Lower bounds from smaller clusters, for a biexciton on an ionized donor with hole mass 12 and electron mass 1 in a plane

Five point charges move in a continuous plane, with H = Σ pᵢ²/2mᵢ + Σᵢ<ⱼ qᵢqⱼ/rᵢⱼ and ħ = 1. Particles 1 to 5 have charges +1, +1, +1, −1, −1 and masses ∞, 12, 12, 1, 1. E is the bottom of the spectrum, with identical particles symmetric in space. Labels such as 14 name groups of particles. Bound E by splitting H.

Bounds are rounded outwards (lower ones down, upper ones up), with each ν in the sums over pairs rounded down. Gaps, and percentages of them, come from the printed numbers.

If H is split into pieces, E is at least the sum of their ground energies. An attraction −g/r with kinetic energy νk²/2, where the momentum k is conjugate to the separation, has the ground energy −2g²/ν. An isolated pair has ν = 1/mᵢ + 1/mⱼ:
attracting pairs | g | ν | energy alone
14, 15 | 1 | 1 | −2
24, 25, 34, 35 | 1 | 13/12 | −24/13

Drop the repulsions (12, 13, 23, 45) and divide each particle's kinetic energy equally among its attractions. Rounded down, the pairs get ν₁₄ = ν₁₅ = 1/3; ν₂₄ = ν₂₅ = ν₃₄ = ν₃₅ = 0.375, so E ≥ −2[2 × 1/(1/3) + 4 × 1/0.375] ≥ −33.334. Better, particle 2 gives 0.5 to 24 and 0.5 to 25; 3 gives 0.5 to 34 and 0.5 to 35; 4 gives 0.36 to 14, 0.32 to 24 and 0.32 to 34; 5 gives 0.36 to 15, 0.32 to 25 and 0.32 to 35. Then ν₁₄ = ν₁₅ = 0.36; ν₂₄ = ν₂₅ = ν₃₄ = ν₃₅ = 0.3616, and E ≥ −2[2 × 1/0.36 + 4 × 1/0.3616] ≥ −33.236.

Any combination Σcₙpₙ with cⱼ − cᵢ = 1 (and c₁ = 0) is conjugate to the separation of i and j. A semidefinite program picks
k₁₄ = 0.146p₂ + 0.146p₃ + p₄ + 0.085p₅, ν₁₄ = 0.451
k₁₅ = 0.146p₂ + 0.146p₃ + 0.085p₄ + p₅, ν₁₅ = 0.451
k₂₄ = −0.254p₂ + 0.039p₃ + 0.746p₄ − 0.053p₅, ν₂₄ = 0.483
k₂₅ = −0.254p₂ + 0.039p₃ − 0.053p₄ + 0.746p₅, ν₂₅ = 0.483
k₃₄ = 0.039p₂ − 0.254p₃ + 0.746p₄ − 0.053p₅, ν₃₄ = 0.483
k₃₅ = 0.039p₂ − 0.254p₃ − 0.053p₄ + 0.746p₅, ν₃₅ = 0.483
To three decimals, Σνk² is 0.083p₂² + 0.083p₃² + 0.995p₄² + 0.995p₅² − 0.001p₂·p₄ − 0.001p₂·p₅ − 0.001p₃·p₄ − 0.001p₃·p₅ + 0.001p₄·p₅, and twice the kinetic energy is 0.083p₂² + 0.083p₃² + p₄² + p₅². Unrounded, the latter minus the former is positive semidefinite. So E ≥ −2[2 × 1/0.451 + 4 × 1/0.483] ≥ −25.433.

A triple can also keep part of a repulsion. Each takes a positive part of the kinetic form, which fixes its three ν (rounded here, with their shares of the isolated values; the rest of each is spent in triples that lack that pair). Its energy is at least inf (hφ)/φ for its Hamiltonian h and any φ > 0 (Barta). Here log φ is a polynomial of 255 terms in compactified distances, and Bernstein expansions verify the infimum. With optimized shares:
145: potential −0.25/r₁₄ − 0.25/r₁₅ + 0.31/r₄₅, with ν₁₄ = 0.1373 (14%), ν₁₅ = 0.1373 (14%), ν₄₅ = 0.1298 (6.5%). Its pair 14 alone would have −0.9104, and the triple is above −0.9261.
245 (and likewise 345): potential −0.26/r₂₄ − 0.26/r₂₅ + 0.345/r₄₅, with ν₂₄ = 0.1619 (15%), ν₂₅ = 0.1619 (15%), ν₄₅ = 0.0469 (2.3%). Its pair 24 alone would have −0.8351, and the triple is above −0.8469.
124 (and likewise 125, 134, 135): potential −0.375/r₁₄ − 0.4/r₂₄ + 0.5/r₁₂, with ν₁₄ = 0.2856 (29%), ν₂₄ = 0.3271 (30%), ν₁₂ = 0.0040 (4.8%). Its pair 14 alone would have −0.9848, and the triple is above −1.1126.
234 (and likewise 235): potential −0.34/r₂₄ − 0.34/r₃₄ + 0.5/r₂₃, with ν₂₄ = 0.2545 (23%), ν₃₄ = 0.2545 (23%), ν₂₃ = 0.0047 (2.8%). Its pair 24 alone would have −0.9084, and the triple is above −0.9188.
So E ≥ −0.9261 − 2 × 0.8469 − 4 × 1.1126 − 2 × 0.9188 ≥ −8.908.

From above, 300 correlated Gaussians give E ≤ −5.391, in ball arithmetic. Relative to that energy:
pieces | E ≥ | gap | seconds
pairs, equal shares | −33.334 | 518% | –
pairs, tuned shares | −33.236 | 517% | –
pairs, mixed momenta | −25.433 | 372% | 0.02
triples | −8.908 | 65% | 81
Thus −8.908 ≤ E ≤ −5.391, from the row for triples. Triples close 82% of the gap that pairs leave.

The rest is uncertified. The triples' own trial energies add up to −8.833, so up to about 2.1% of their gap comes from bounding them, and the rest from the splitting. With the repulsions dropped, the best triples would give about −23.7. In the Gaussian state the repulsion is 3.68 (12, 13), 1.53 (23) and 2.04 (45), or 36% of the pairs' gap of 20.042. Each triple's mean in that state exceeds its bound. The last column is the loss, relative to |E|, of the best splitting without that triple and its copies.
triple | mean | excess, over all copies | loss without it
145 | −0.4802 | 0.4459 | 5.6%
245 (×2) | −0.3015 | 1.0908 | 13%
124 (×4) | −0.7760 | 1.3464 | 103%
234 (×2) | −0.6019 | 0.6338 | 35%

The relaxations' optimal ⟨1/r⟩, beside the Gaussian state's:
pairs | coupling | pairs' optimum | triples' optimum | Gaussians
12, 13 | +1 | dropped | 1.7 | 1.84
14, 15 | −1 | 8.87 | 4.1 | 3.33
23 | +1 | dropped | 1.5 | 1.53
24, 25, 34, 35 | −1 | 8.28 | 3.8 | 2.84
45 | +1 | dropped | 0.82 | 2.04